Borromean windows of AABB and its parts, in barrier-ringed wells

Particles move in the three-dimensional continuum at zero total momentum, with H = Σkᵢpᵢ² + gΣxᵢⱼ v(rᵢⱼ), p = −i∇ and v(r) = −exp(−r²) + 0.3 exp(−(r/2)²). Here k = ħ²/2m is 1 for A and 1 for B, and x is 0.8 for AA, 1 for AB and 0 for BB. Like particles are bosons. For AAB, ABB and AABB, numbered as written, bound the critical g above which H has negative spectrum. Which can be bound while none of their parts is?

Bounds are rounded outwards (lower ones down, upper ones up), which can only narrow a proved window. The table's ratios come from the printed bounds, and are also rounded outwards.

Counting nodes at zero energy shows that p² + gv first binds at g₀ ∈ [8.9724, 8.9725]. So a pair binds at g₀(kᵢ + kⱼ)/x, which is in [22.431, 22.432] for AA and [17.944, 17.945] for AB.
If the kinetic energy T is at least Σaᵢⱼpᵢⱼ², with each pᵢⱼ conjugate to rᵢⱼ, then H ≥ 0 for g ≤ g₀ min(a/x). The naive shares (kᵢ + kⱼ)/(number of bodies − 1) drop each pair's overall motion, and Hall and Post's (kᵢ + kⱼ)(mᵢ + mⱼ)/Σm do not. Better still, take a simplex with squared edges Dᵢⱼ, put (Dⱼₗ − Dᵢₗ)/2Dᵢⱼ of each spectator's pₗ into pᵢⱼ, match T whenever pᵢ = −pⱼ and the rest vanish, and tune D until a is nearly proportional to x. Shares and their equations are exact rationals, used unrounded, and decimals of a/x are rounded down. In the other direction, a trial state has negative energy above g = ⟨T⟩/⟨−Σxv⟩.

AAB. For AA and AB, the naive a/x = (5/4, 1) gives 8.972, and Hall and Post's (5/3, 4/3) gives 11.963. Edges D₁₂ = 23 and D₁₃ = 21 give p₁₂ = (p₁ − p₂)/2 and p₁₃ = (p₁ − p₃)/2 − (1/21)p₂. Matching needs
a₁₂ + 0.5998 a₁₃ ≈ 2
(1/4) a₁₂ + 1.2046 a₁₃ ≈ 2
so T ≈ 1.147 p₁₂² + 1.422 (p₁₃² + p₂₃²). Now a/x ≥ (1.433, 1.422), and nothing binds up to 12.758.

ABB. For AB, the naive a/x = 1 gives 8.972, and Hall and Post's 4/3 gives 11.963. Edges D₁₂ = 26 and D₂₃ = 38 give p₁₂ = (p₁ − p₂)/2 + (3/13)p₃ and p₂₃ = (p₂ − p₃)/2. Matching needs
(725/676) a₁₂ + (1/4) a₂₃ = 2
(361/338) a₁₂ + a₂₃ = 2
so T = (676/363) (p₁₂² + p₁₃²) + (4/363) p₂₃². Now a/x ≥ 1.862, and nothing binds up to 16.706.

AABB. For AA and AB, the naive a/x = (5/6, 2/3) gives 5.981, and Hall and Post's (5/4, 1) gives 8.972. Edges D₁₂ = 43, D₁₃ = 47 and D₃₄ = 60 give p₁₂ = (p₁ − p₂)/2, p₁₃ = (p₁ − p₃)/2 + (2/47)p₂ + (13/94)p₄ and p₃₄ = (p₃ − p₄)/2. Matching needs
a₁₂ + 0.8370 a₁₃ ≈ 2
(1/4) a₁₂ + 1.4344 a₁₃ + (1/4) a₃₄ ≈ 2
1.6297 a₁₃ + a₃₄ ≈ 2
so T ≈ 0.9763 p₁₂² + 1.223 (p₁₃² + p₁₄² + p₂₃² + p₂₄²) + 0.006920 p₃₄². Now a/x ≥ (1.220, 1.222), and nothing binds up to 10.946.

Sums of correlated Gaussians (their number and time in brackets) give upper bounds. The last column is the critical g relative to the g at which one of the cluster's pairs first binds, so it is at most 1.
cluster | critical g ≥ | ≤, small basis | ≤, large basis | ratio
AAB | 12.758 | 13.422 (8, 0.2 s) | 13.421 (32, 1.3 s) | [0.710, 0.748]
ABB | 16.706 | 17.112 (8, 0.1 s) | 17.109 (32, 1.1 s) | [0.930, 0.954]
AABB | 10.946 | 11.615 (10, 0.5 s) | 11.614 (48, 10 s) | [0.609, 0.648]
AAB is bound with no bound part for 13.421 < g ≤ 17.944. ABB is bound with no bound part for 17.109 < g ≤ 17.944. AABB is bound with no bound part for 11.614 < g ≤ 12.758.